Ground-state energy in 7 dimensions of matter with the Yukawa repulsion exp(−4r)/r

Identical classical particles lie in 7 dimensions at mean density 1, with the pair energy v(r) = exp(−4r)/r. Bound e₀, the infimum of the energy per particle e over all periodic configurations, with any cell and any number of particles in it.

Bounds are rounded outwards (lower ones down, upper ones up). Gaps come from the printed bounds, and shares of the slack are rounded so that they add up.

The potential is a mixture of Gaussians, v = ∫ exp(−τr²) dμ with dμ = exp(−4/τ) dτ/√(πτ). Each is positive and has a positive transform, so it contributes at least the larger of 0 and [(π/τ)^(7/2) − 1]/2. So split v at τ = π into the narrow part s and the wide part w, with ŵ(k) = ∫₀^π (π/τ)^(7/2) exp(−π²k²/τ) dμ. Poisson summation gives
e = b + ½ Σ n s(r) + ½ Σ m ŵ(k),
where n is the mean number of partners at distance r, m ≥ 0 is the Bragg intensity at |k| > 0 (1 for each reciprocal vector of a lattice), and transforms use exp(−2πik·x). Both sums are nonnegative, as in Onsager's argument, so e₀ ≥ b = [ŵ(0) − w(0)]/2 ≈ (0.8364235 − 0.1176853)/2, which rounds down to 0.3593691.

The lowest six of 8 crystals, with both sums taken over all shells and their tails bounded:
crystal | first two r (n) | ½ Σ n s | first two k (m) | ½ Σ m ŵ | e, at most
D₇⁺ | 1.323 (64), 1.414 (84) | 0.011259 | 1.323 (64), 1.414 (84) | 0.011098 | 0.381727
E₇ | 1.346 (126), 1.903 (756) | 0.0116400 | 1.287 (56), 1.486 (126) | 0.0117309 | 0.382740
E₇* | 1.287 (56), 1.486 (126) | 0.011914 | 1.346 (126), 1.903 (756) | 0.011472 | 0.382756
D₇ | 1.281 (84), 1.811 (574) | 0.014888 | 1.104 (14), 1.461 (128) | 0.016606 | 0.390864
D₇* | 1.104 (14), 1.461 (128) | 0.0170057 | 1.281 (84), 1.811 (574) | 0.0146370 | 0.391012
A₇ | 1.219 (56), 1.724 (420) | 0.018208 | 1.085 (16), 1.421 (56) | 0.020124 | 0.397702

The sums can't both be small. For any radial Schwartz function g, Σ n g(r) − Σ m ĝ(k) = ĝ(0) − g(0), so g ≤ s and ĝ ≥ −ŵ give Cohn and Kumar's bound e₀ ≥ b + [ĝ(0) − g(0)]/2. One shell, the same in r and k, satisfies this identity for every cubic in x = πr² times e⁻ˣ if 8x² − 66x + 99 = 0 and n = m = eˣ/((4/7)x − 1). The larger root is x = 6.279, so r = 1.4138 and n = 206.1. A cubic can thus gain at most (206.1/2)(9.147×10⁻⁵ + 9.033×10⁻⁵), which rounds up to 0.0188. With x = πr² and y = πk², the transform takes x, x², x³ times e⁻ˣ to 3.5 − y, 15.75 − 9y + y², 86.625 − 74.25y + 16.5y² − y³ times e⁻ʸ. So
g = (−0.0181 + 0.00225x + 0.00562x² − 0.000683x³) e⁻ˣ has
ĝ = (0.019125125 − 0.00211725y − 0.0056495y² + 0.000683y³) e⁻ʸ.
Interval arithmetic proves both inequalities for this pair, which gains 0.0186125625: e₀ ≥ 0.3779.

Optimized polynomials, verified in the same way. Gaps are relative to the correlation energy, 0.1028, by which the upper bound undercuts the 0.4845 of uncorrelated particles. The shells (uncertified) are the first with a weight over 0.001 in the relaxed optimum, the cheapest n, m ≥ 0 that obey Poisson's formula to that degree. No configuration need have them.
degree | r (n) | k (m) | lower bound | gap | seconds
3 | 1.414 (206) | 1.414 (206) | 0.37810 | 3.5% | 0.06
7 | 1.374 (154), 2.037 (1574) | 1.374 (154), 2.037 (1574) | 0.38052 | 1.2% | 0.08
11 | 1.368 (147), 1.988 (1161) | 1.368 (147), 1.988 (1161) | 0.380886 | 0.82% | 0.1
19 | 1.366 (145), 1.972 (1041) | 1.366 (145), 1.972 (1041) | 0.380986 | 0.72% | 0.1
31 | 1.366 (145), 1.971 (1031) | 1.366 (145), 1.971 (1031) | 0.380993 | 0.71% | 0.2
So 0.380993 ≤ e₀ ≤ 0.381727.

On the D₇⁺ crystal, the slack n (s − g)/2 or m (ŵ + ĝ)/2 of the last g is shared as 26.5% at r = 1.323, 21.1% at r = 1.414, 1.5% at r = 1.936, 26.2% at k = 1.323, 20.9% at k = 1.414, 1.5% at k = 1.936 and 2.3% farther out.

With the g of degree 31, Σ n (s − g) is at most twice the gap of 0.000734 in any configuration at least as good as the best crystal here. For r ≤ 1.1, s − g ≥ 0.00094, so a particle averages at most 1.6 partners there, where an ideal gas has 9.2.